Closed-form bounds for a C₁₉H₁₃ radical with four hexagons in the Hubbard model

The molecule is C₁₉H₁₃, with the SMILES [CH2]C1=CC=C2C3=CC(=C)C=CC3=CC3=C2C1=CC=C3. Its 19 carbons, numbered in that order, have one π orbital each, and the 22 bonds are 1–2–…–9, 10–11–…–19, 2–16, 5–15, 6–12, 8–10 and 14–19. The Hamiltonian is H = −t Σ hᵢⱼ + U Σ nᵢ↑nᵢ↓, where hᵢⱼ = Σσ (c†ᵢσ cⱼσ + h.c.) hops along a bond. Here t = 1 and U = 8, so energies are in units of t.

We bracket E₀, the lowest energy of this finite lattice model with 19 π electrons, from the bond graph and its spectrum. Working figures are rounded, while bounds come from interval arithmetic.

Bounds are rounded outwards (lower ones down, upper ones up), and working figures to the nearest. Gaps and percentages come from the printed bounds, and a percentage after “at least” is rounded down.

The graph is bipartite, with the 10 atoms 1, 3, 5, 7, 9, 10, 12, 14, 16 and 18 on one sublattice and nine on the other, so by Lieb's theorem the ground state has spin 1/2. Its adjacency matrix A has one zero eigenvalue, and the others are ±x, where y = x² solves y⁹ − 22y⁸ + 198y⁷ − 952y⁶ + 2677y⁵ − 4523y⁴ + 4526y³ − 2517y² + 659y − 47 = 0. So x = 2.54365, 2.15485, 1.81643, 1.64249, 1.36214, 1.09119, 1, 0.85728 and 0.32901. Dropping the repulsion gives E₀ ≥ −2Σx ≥ −25.595.

At half filling the repulsion equals 4Σ(nᵢ − 1)². Shared equally among each atom's bonds, it leaves 22 dimers, whose lowest states are singlets at w/2 − √(w²/4 + 4), with w the mean of 8/degree over the two ends.

degrees | bonds | w | energy ≥
1 and 3 | 2 | 16/3 | −0.6667
2 and 2 | 4 | 4 | −0.8285
2 and 3 | 10 | 10/3 | −0.9368
3 and 3 | 6 | 8/3 | −1.0704

These add up to −20.4378. Give each atom all of its repulsion and half of each hop. Its d neighbours act as one orbital with hopping √d/2, so that star's lowest energy is 2 − √(4 + d). With two of degree 1, nine of degree 2 and eight of degree 3, E₀ ≥ −2×0.2361 − 9×0.4495 − 8×0.6458 = −9.6841.

Langer and Mattis's bound splits H − 38 by spin, into two copies of Tσ + 2Σsᵢ(nᵢσ − ½), where Tσ is one spin's hopping and sᵢ = 2nᵢ,−σ − 1 = ±1 is conserved. With s the diagonal matrix of those signs, each is at least −½tr√(A² + 4 − 2(As + sA)). Changing sign on one sublattice reverses only the last term, so by concavity it can be dropped:
E₀ ≥ 38 − tr√(A² + 4) ≈ 38 − 2(3.2358 + 2.9400 + 2.7017 + 2.5880 + 2.4198 + 2.2783 + 2.2361 + 2.1760 + 2.0269) − 2 = −9.2052, and the certified bound is E₀ ≥ −9.206.

For upper bounds, let the two spins fill the negative levels of −A with opposite staggered potentials ±Δ. At Δ = 3.7, with ω = √(x² + Δ²), each eigenvalue ±x contributes −x²/ω to the hopping energy and Δ/ω to the total staggered moment.

x | eigenvalues | ω | x²/ω | Δ/ω
2.54365 | 2 | 4.4900 | 1.4410 | 0.8241
2.15485 | 2 | 4.2817 | 1.0845 | 0.8641
1.81643 | 2 | 4.1218 | 0.8005 | 0.8977
1.64249 | 2 | 4.0482 | 0.6664 | 0.9140
1.36214 | 2 | 3.9428 | 0.4706 | 0.9384
1.09119 | 2 | 3.8576 | 0.3087 | 0.9591
1.00000 | 2 | 3.8328 | 0.2609 | 0.9654
0.85728 | 2 | 3.7980 | 0.1935 | 0.9742
0.32901 | 2 | 3.7146 | 0.0291 | 0.9961
0.00000 | 1 | 3.7000 | 0.0000 | 1.0000

The hopping energy is −10.5104, and the moment per atom is m = 0.92980. Each atom's double occupancy is (1 − mᵢ²)/4, and uneven moments only lower the total, so this spin-density wave's repulsion is at most 38(1 − m²) ≈ 5.1479, and E₀ ≤ −5.362. A self-consistent unrestricted determinant reaches −5.375, with |n↑ − n↓| = 0.97 (1, 9), 0.94 (3, 4, 7, 10, 11, 13, 17, 18, 19) and 0.91 (2, 5, 6, 8, 12, 14, 15, 16) on the atoms in brackets.

A product of singlets puts the six-electron ground state on the hexagons {2, 3, 4, 5, 15, 16} and {6, 7, 8, 10, 11, 12} (at most −2.0481 each) and the two-electron one on 14–19 and 17–18 (4 − √20 = −0.4721 each), and leaves one electron on each of atoms 1, 9 and 13. The other eight bonds average to zero, so E₀ ≤ −5.040.

With the unrestricted determinant, −9.206 ≤ E₀ ≤ −5.375, a gap of 71% of that state's binding energy from separate atoms. A matrix-product state of bond dimension 200 reaches −6.831, so at least 38% of that gap is on the upper side. Redoing the closed-form constructions at other U gives:

U | E₀ ≥ | ≤ spin-density wave | ≤ product of singlets | gap to the best of these
0.5 | −23.481 | −23.225 | −18.081 | 1.1%
1 | −21.624 | −20.868 | −16.325 | 3.6%
2 | −18.532 | −16.288 | −13.290 | 14%
4 | −14.119 | −10.024 | −8.994 | 41%
16 | −5.201 | −2.732 | −2.613 | 90%